Is there a gap in a qubit chain with the move 0111 ↔ 1101?

Each site of an infinite chain has the states |0⟩, |1⟩, and H = Σhᵢ, where hᵢ acts on 4 consecutive sites as P₁ + P₂, with orthogonal projectors on
P₁: 2|0111⟩ − 3|1101⟩
P₂: the span of |0011⟩, |1011⟩
Bound Δ, the infimum of the positive spectrum over all finite defects and domain walls between zero-energy states.

All bounds are rounded outwards (lower ones down, upper ones up). The percentage width comes from the printed bounds, as does the percentage after “at least”, which is rounded down.

The moves conserve the count N(1). Up to period 3, the repeating patterns on which no term acts are 0, 1, 01 and 001.

Upper bounds. H maps a finite defect in such patterns only to other shapes and positions of it, and any positive level among these is at least Δ (z is the Bloch phase per step, tried at ±1). A search of hundreds of defects for low levels gave these examples:
- …000 1111 000… and …000 11011 000… form a closed class, which stays in place. On it 13H = [[17,−6], [−6,35]]. Here the lowest level is (26 − 3√13)/13 ≤ 1.168.
- …111 0 111… only hops, in steps of 2. On it 13H = 26 − 6z − 6z⁻¹. At z = 1 this is 14/13.
- …000 11 000… cannot move. On it H = 1.
- …111 01 000… reaches more than 1000 shapes. Keeping 3, 10, 40, 200, 1000 of them, always adding the narrowest neighbour (widths up to 6, 20, 80, 400, 2000), and minimizing ⟨H²⟩/⟨H⟩, which ignores zero modes, gives Δ ≤ 0.5353, 0.529412, 0.529412, 0.529412, 0.529412.

On 5 sites, h₁+h₂ splits the strings on which it acts into connected classes:
00011 (and 4 more with this spectrum): 1
00111 01101 (and 1 more with this spectrum): [[17,−6], [−6,9]]/13, characteristic polynomial 13x² − 26x + 9, eigenvalues (13 − 2√13)/13, (13 + 2√13)/13
01110 11010: [[4,−6], [−6,9]]/13, eigenvalues 0, 1
01111 11011: [[4,−6], [−6,22]]/13, characteristic polynomial 13x² − 26x + 4, eigenvalues (13 − 3√13)/13, (13 + 3√13)/13

On 7 sites, h₁+h₂+h₃+h₄ has these lowest classes:
0010111 0011101 0110101 (and 2 more with this spectrum): [[17,−6,0], [−6,26,−6], [0,−6,9]]/13, characteristic polynomial 169x³ − 676x² + 757x − 234, eigenvalues 0.517, 1.15, 2.34
0011100 0110100 (and 1 more with this spectrum): [[17,−6], [−6,9]]/13, characteristic polynomial 13x² − 26x + 9, eigenvalues (13 − 2√13)/13, (13 + 2√13)/13
0011111 0110111 0111101 1100111 1101101: [[17,−6,0,0,0], [−6,26,−6,0,0], [0,−6,13,0,−6], [0,0,0,17,−6], [0,0,−6,−6,31]]/13, eigenvalues 0.644, 1.11, 1.23, 2.31, …
0101110 0111010 1101010: [[17,−6,0], [−6,13,−6], [0,−6,9]]/13, characteristic polynomial (x − 1)(169x² − 338x + 81), eigenvalues (13 − 2√22)/13, 1, (13 + 2√22)/13
0111100 1101100: [[4,−6], [−6,22]]/13, characteristic polynomial 13x² − 26x + 4, eigenvalues (13 − 3√13)/13, (13 + 3√13)/13
0111110 1101110 1111010: [[4,−6,0], [−6,26,−6], [0,−6,9]]/13, characteristic polynomial 169x³ − 507x² + 302x − 36, eigenvalues 0.160, 0.593, 2.25
0111111 1101111 1111011: [[4,−6,0], [−6,26,−6], [0,−6,22]]/13, characteristic polynomial 169x³ − 676x² + 692x − 104, eigenvalues 0.181, 1.42, 2.40

A short certificate, checked exactly, is M = 0.17{h₁,h₂} + 0.52{h₂,h₃} + 0.31{h₃,h₄} + 0.11{h₁,h₃} + 0.89{h₂,h₄} + {h₁,h₄} + ΣᵢΣ_P aᵢ(P) Pᵢ ≥ 0, where h = ΣP:
projector | a₁, a₂, a₃, a₄ | 1 − Σa
P₁ | 0.06, 0.14, 0.22, 0.29 | 0.29
P₂ | 0.07, 0.5, 0.11, 0.03 | 0.29
The anticommutators have total weight 1 at each distance up to 3, as in H², and farther terms commute and have products ≥ 0. So the translates of M add up to at most H² − 0.29H, and Δ ≥ 0.29.

Lower bounds. Let εₘ be the least nonzero level of m consecutive terms with open ends. Terms more than 3 apart commute, so their products are ≥ 0, and ‖h‖ ≤ 1. Squaring the block and adding its translates, as Knabe did, then gives Δ ≥ (mεₘ − 3²)/(m − 3), which no length below makes positive. More flexibly, a semidefinite program makes Σᵢⱼhᵢhⱼ/(m − |i − j|) − γΣhᵢ/m + Y⊗1 − 1⊗Y ≥ 0 on the block, where Y acts on the excited states of m − 1 terms, within each class of strings that they connect. Over all translates Y cancels and only distant products are missing, so H² ≥ γH and Δ ≥ γ.
m | largest matrix | εₘ ≥ | in the class of | unknowns in Y | γ | seconds
4 | 5 | 0.1597 | 0111110 | 45 | 0.503 | 0.2
5 | 6 | 0.1597 | 01111100 | 119 | 0.529411 | 0.4
6 | 9 | 0.1597 | 011111000 | – | not run | 0.06
7 | 14 | 0.1597 | 0111110000 | – | not run | 0.1
8 | 19 | 0.1597 | 01111100000 | – | not run | 0.2
9 | 28 | 0.1597 | 011111000000 | – | not run | 0.4

What mattered at m = 5. Each version of that inequality is limited by a worst block state (uncertified), whose products at distance 0, 1, … add up to about the best γ, in units of its energy. With Y = 0 it has 56, 36, 6, 1, 1% of its energy on successive terms, whereas Y forces equal shares.
version | % of its energy in the leading parts of h | products by distance | γ
Y = 0 | P₁: 63, P₂: 37 | 1.000, −0.764, −0.324, ≈0, ≈0 | none
no products beyond distance 3 | P₁: 85, P₂: 15 | 1.000, −0.235, −0.413, 0.156 | 0.508
full | P₁: 76, P₂: 24 | 1.000, −0.222, −0.249, ≈0, ≈0 | 0.529411

So 0.529411 ≤ Δ ≤ 0.529412, a width of under 0.001% of the upper bound. The level ε₉ ≤ 0.1598, with 44, 54, 2, ≈0, ≈0, ≈0, ≈0, ≈0, ≈0% of its energy on successive terms (averaged over its degenerate states), lies at least 69% below Δ: the ends put it inside the bulk gap.